Three particles on a line with contact forces, of masses 3, 1 and ∞

In the 1D continuum (ħ = 1), three particles with masses 3, 1 and ∞ have
H = p₁²/6 + p₂²/2 − 3δ(x₁₂) − 2δ(x₁₃) − δ(x₂₃).
E is the bottom of the spectrum, with particle 3 fixed. Here xᵢⱼ = xᵢ − xⱼ.

Final and intermediate bounds are rounded outwards (lower ones down, upper ones up). Percentage gaps come from the printed bounds.

1. Pairs. If the momentum k is conjugate to a separation x, the lowest level of ak² − gδ(x) is −g²/(4a). A sum of such terms is at least the sum of their minima, and repulsions can be dropped. If each particle splits its kinetic energy equally among its pairs, they get a = 1/3, 1/12, 1/4, and E ≥ −(9/(1/3) + 4/(1/12) + 1/(1/4))/4 = −19.75.

2. Better shares. Each of these momenta is conjugate to its pair's separation, and is squared using p₃ as a name for −p₁ − p₂:
k₁₂ = p₁/6 − 5p₂/6, k₁₂² = p₁²/6 + 5p₂²/6 − 5p₃²/36
k₁₃ = 2p₁/3 − p₃/3, k₁₃² = 2p₁²/3 − 2p₂²/9 + p₃²/3
k₂₃ = 0.9p₂ − p₃/10, k₂₃² = −0.09p₁² + 0.9p₂² + p₃²/10
The kinetic energy is at least 0.475k₁₂² + 0.151k₁₃² + 0.153k₂₃², term by term:
p₁²: (1/6)·0.475 + (2/3)·0.151 − 0.09·0.153 ≤ 1/6
p₂²: (5/6)·0.475 − (2/9)·0.151 + 0.9·0.153 ≤ 1/2
p₃²: −(5/36)·0.475 + (1/3)·0.151 + 0.1·0.153 ≤ 0
So E ≥ −(9/0.475 + 4/0.151 + 1/0.153)/4 ≥ −13.00.

3. Local energy. The kinks of ψ = exp(−(1/4)(9|x₁₂| + 24|x₁₃| + 4|x₂₃|)) cancel every δ. With the particles in a given order, ψ decays along each gap at a rate that sums the coefficients across it. Let Q = Σ (change of rate at a particle)²/(its mass). With rates in units of 1/4, Hψ/ψ = −(1/32)Q. Up to symmetry the orders are
123: rates 33, 28; Q = 33²/3 + 5² = 388
132: rates 33, 13; Q = 33²/3 + 13² = 532
213: rates 13, 28; Q = 13² + 15²/3 = 244
By Barta's inequality the worst order, 132, gives E ≥ −(1/32)·532 = −133/8 ≥ −16.63.

4. The same ψ as a trial state. An order's weight is its relative multiplicity (1 unless marked) over the product of its rates:
Σ weights = 1/924 + 1/429 + 1/364 = 37/6006 ≤ 0.0061606,
Σ weights·Q = 388/924 + 532/429 + 244/364 = 6998/3003 ≥ 2.3303,
so E ≤ −(1/32)·2.3303/0.0061606 ≤ −11.82.

Result: −13.00 ≤ E ≤ −11.82. Relative to the trial state's total binding, 11.82, the gaps are 67.1% (equal shares), 10.0% (tuned shares) and 40.7% (local energy). Orders equivalent to 132 hold 37.8% of ψ², and those equivalent to 213, with the largest weight, hold 44.6%.

The same argument bounds each pair of fragments. Their largest Q add up to one of these values, each shown for one split:
23 and 1: 4² = 16
13 and 2: 24²/3 = 192
12 and 3: 9²/3 + 9² = 108
So the break-up threshold is at least −(1/32)·192 = −6, and the cluster is bound by at least 5.82.

Second case. Three particles with masses 1, 3 and ∞ have
H = p₁²/2 + p₂²/6 − 4δ(x₁₂) − δ(x₁₃) − 6δ(x₂₃).

1. Pairs. If each particle splits its kinetic energy equally among its pairs, they get a = 1/3, 1/4, 1/12, and E ≥ −(16/(1/3) + 1/(1/4) + 36/(1/12))/4 = −121.

2. Better shares. Each of these momenta is conjugate to its pair's separation, and is squared using p₃ as a name for −p₁ − p₂:
k₁₂ = 0.94p₁ − 0.06p₂, k₁₂² = 0.94p₁² + 0.06p₂² − 0.0564p₃²
k₁₃ = p₁, k₁₃² = p₁²
k₂₃ = 0.85p₂ − 0.15p₃, k₂₃² = −0.1275p₁² + 0.85p₂² + 0.15p₃²
The kinetic energy is at least 0.439k₁₂² + 0.108k₁₃² + 0.165k₂₃², term by term:
p₁²: 0.94·0.439 + 0.108 − 0.1275·0.165 ≤ 1/2
p₂²: 0.06·0.439 + 0.85·0.165 ≤ 1/6
p₃²: −0.0564·0.439 + 0.15·0.165 ≤ 0
So E ≥ −(16/0.439 + 1/0.108 + 36/0.165)/4 ≥ −65.98.

3. Local energy. The kinks of ψ = exp(−(3|x₁₂| + |x₁₃| + 18|x₂₃|)) cancel every δ. With rates in units of 1, Hψ/ψ = −(1/2)Q. Up to symmetry the orders are
123: rates 4, 19; Q = 4² + 15²/3 = 91
132: rates 4, 21; Q = 4² + 21²/3 = 163
213: rates 21, 19; Q = 21²/3 + 2² = 151
By Barta's inequality the worst order, 132, gives E ≥ −(1/2)·163 = −81.5.

4. The same ψ as a trial state.
Σ weights = 1/76 + 1/84 + 1/399 = 11/399 ≤ 0.027569,
Σ weights·Q = 91/76 + 163/84 + 151/399 = 1403/399 ≥ 3.5162,
so E ≤ −(1/2)·3.5162/0.027569 ≤ −63.77.

Result: −65.98 ≤ E ≤ −63.77. Relative to the trial state's total binding, 63.77, the gaps are 89.7% (equal shares), 3.5% (tuned shares) and 27.8% (local energy). Orders equivalent to 132 hold 43.2% of ψ², and those equivalent to 123, with the largest weight, hold 47.7%.

The same argument bounds each pair of fragments. Their largest Q add up to one of these values, each shown for one split:
23 and 1: 18²/3 = 108
13 and 2: 1² = 1
12 and 3: 3² + 3²/3 = 12
So the break-up threshold is at least −(1/2)·108 = −54, and the cluster is bound by at least 9.77.

Third case. Three particles with masses 3, 1 and ∞ have
H = p₁²/6 + p₂²/2 − δ(x₁₂) − 4δ(x₁₃) − 2δ(x₂₃).

1. Pairs. If each particle splits its kinetic energy equally among its pairs, they get a = 1/3, 1/12, 1/4, and E ≥ −(1/(1/3) + 16/(1/12) + 4/(1/4))/4 = −52.75.

2. Better shares. Each of these momenta is conjugate to its pair's separation, and is squared using p₃ as a name for −p₁ − p₂:
k₁₂ = p₁/20 − 0.95p₂, k₁₂² = p₁²/20 + 0.95p₂² − 0.0475p₃²
k₁₃ = p₁, k₁₃² = p₁²
k₂₃ = 0.976p₂ − 0.024p₃, k₂₃² = −0.023424p₁² + 0.976p₂² + 0.024p₃²
The kinetic energy is at least 0.173k₁₂² + 0.166k₁₃² + 0.342k₂₃², term by term:
p₁²: 0.05·0.173 + 0.166 − 0.023424·0.342 ≤ 1/6
p₂²: 0.95·0.173 + 0.976·0.342 ≤ 1/2
p₃²: −0.0475·0.173 + 0.024·0.342 ≤ 0
So E ≥ −(1/0.173 + 16/0.166 + 4/0.342)/4 ≥ −28.47.

3. Local energy. The kinks of ψ = exp(−(1/4)(3|x₁₂| + 48|x₁₃| + 8|x₂₃|)) cancel every δ. With rates in units of 1/4, Hψ/ψ = −(1/32)Q. Up to symmetry the orders are
123: rates 51, 56; Q = 51²/3 + 5² = 892
132: rates 51, 11; Q = 51²/3 + 11² = 988
213: rates 11, 56; Q = 11² + 45²/3 = 796
By Barta's inequality the worst order, 132, gives E ≥ −(1/32)·988 = −247/8 ≥ −30.88.

4. The same ψ as a trial state.
Σ weights = 1/2856 + 1/561 + 1/616 = 59/15708 ≤ 0.0037561,
Σ weights·Q = 892/2856 + 988/561 + 796/616 ≥ 3.3656,
so E ≤ −(1/32)·3.3656/0.0037561 ≤ −28.00.

Result: −28.47 ≤ E ≤ −28.00. Relative to the trial state's total binding, 28.00, the gaps are 88.4% (equal shares), 1.7% (tuned shares) and 10.3% (local energy). Orders equivalent to 132 hold 47.5% of ψ².

The same argument bounds each pair of fragments. Their largest Q add up to one of these values, each shown for one split:
23 and 1: 8² = 64
13 and 2: 48²/3 = 768
12 and 3: 3²/3 + 3² = 12
So the break-up threshold is at least −(1/32)·768 = −24, and the cluster is bound by at least 4.